A two-electron GaSb quantum dot in a magnetic field

Two electrons move in a continuous plane with ħω₀ = 5 meV of parabolic confinement and a perpendicular field of 3 T. GaSb is modelled by one band with m* = 0.041, dielectric constant 15.7 and |g*| = 9, taking 1 hartree = 27211.4 meV and μ_B = 0.057884 meV/T as exact. Is the ground state a singlet or a triplet?

Bounds on ε, on energies and on the fields at which levels change order are rounded outwards (lower ones down, upper ones up). Percentages come from the printed bounds.

In meV, ½ħω_c = 0.057884 × 3/0.041 = 4.2354, ħω = √(5² + 4.2354²) = 6.5528, and the effective hartree is 27211.4 × 0.041/15.7² = 4.5262. So the relative motion is p² + r²/4 + λ/r with λ = √(4.5262/6.5528) = 0.83110. If λ/r raises its lowest level of angular momentum m by ε, the energy is 6.5528(2 + m + ε) − 4.2354m, less 9 × 0.057884 × 3 = 1.563 for the triplets of odd m. Only m ≥ 0 can win.

In the free state, Bazley gives ε ≥ min(λ/⟨r⟩, 2), and first order ε ≤ λ⟨r⟩/(2m + 1). The tangent 1/r ≥ 3/2a − r²/2a³ leaves an oscillator.
m | ⟨r⟩ | Bazley | a | tangent | first order
0 | √(π/2) | 0.663 | 1.6 | 0.77916 + 1(√0.59419 − 1), so 0.549 | 1.042
1 | (3/2)√(π/2) | 0.442 | 2.1 | 0.5936 + 2(√0.8205 − 1), so 0.405 | 0.521
2 | (15/8)√(π/2) | 0.353 | 2.5 | 0.4987 + 3(√0.8936 − 1), so 0.334 | 0.391

Now let f be that state times n powers of r. Rayleigh–Ritz gives upper bounds, and the inner projection λ/r ≥ λ|g⟩⟨g|r|g⟩⁻¹⟨g|, on the functions g = (free Hamiltonian − energy)f, gives lower ones.
m | at λ = 0 | simple bounds | n = 8
0 | 13.106 | [17.450, 19.934] | [18.72736, 18.72737]
1 | 13.860 | [16.756, 17.275] | [17.13442, 17.13443]
2 | 17.740 | [20.053, 20.303] | [20.25105, 20.25106]
The tangent at a = 2.9 puts m = 3 above 20.402 even with the Zeeman term, and rises by about 2.1 for each further m. So the ground state is the m = 1 triplet, with the m = 0 singlet 1.59293 to 1.59295 meV higher. The simple bounds already decide among the listed m.

The first five m have these energies at other fields, where a higher m may lie lower.
B (T) | ħω | λ | m = 0 | m = 1 | m = 2 | m = 3 | m = 4
0 | √(25 + 0²) = 5.000 | 0.9514 | [14.799, 14.800] | [17.844, 17.845] | [22.187, 22.188] | [26.838, 26.839] | [31.615, 31.616]
0.75 | √(25 + 1.059²) = 5.111 | 0.9411 | [15.083, 15.084] | [16.759, 16.760] | [20.537, 20.538] | [23.846, 23.847] | [28.063, 28.064]
1.5 | √(25 + 2.118²) = 5.430 | 0.9130 | [15.897, 15.898] | [16.360, 16.361] | [19.765, 19.766] | [21.932, 21.933] | [25.793, 25.794]
4.5 | √(25 + 6.353²) = 8.085 | 0.7482 | [22.517, 22.518] | [19.208, 19.209] | [22.426, 22.427] | [21.364, 21.365] | [25.154, 25.155]
6 | √(25 + 8.4708²) = 9.8364 | 0.6783 | [26.775, 26.776] | [21.953, 21.954] | [25.490, 25.491] | [23.232, 23.233] | [27.407, 27.408]
9 | √(25 + 12.7062²) = 13.6546 | 0.5757 | [35.862, 35.863] | [28.354, 28.355] | [32.851, 32.852] | [28.520, 28.521] | [33.782, 33.783]

These selected pairs of levels provably change order:
m | n | between (T) | width/upper end | time
0 and 1 | 2 | 1.8057 and 1.8123 | 0.36% | 0.30 s
0 and 1 | 3 | 1.81020 and 1.81049 | 0.016% | 0.27 s
0 and 1 | 4 | 1.81039 and 1.81042 | 0.0017% | 0.31 s
1 and 3 | 8 | 9.60890 and 9.60891 | 0.00010% | 0.31 s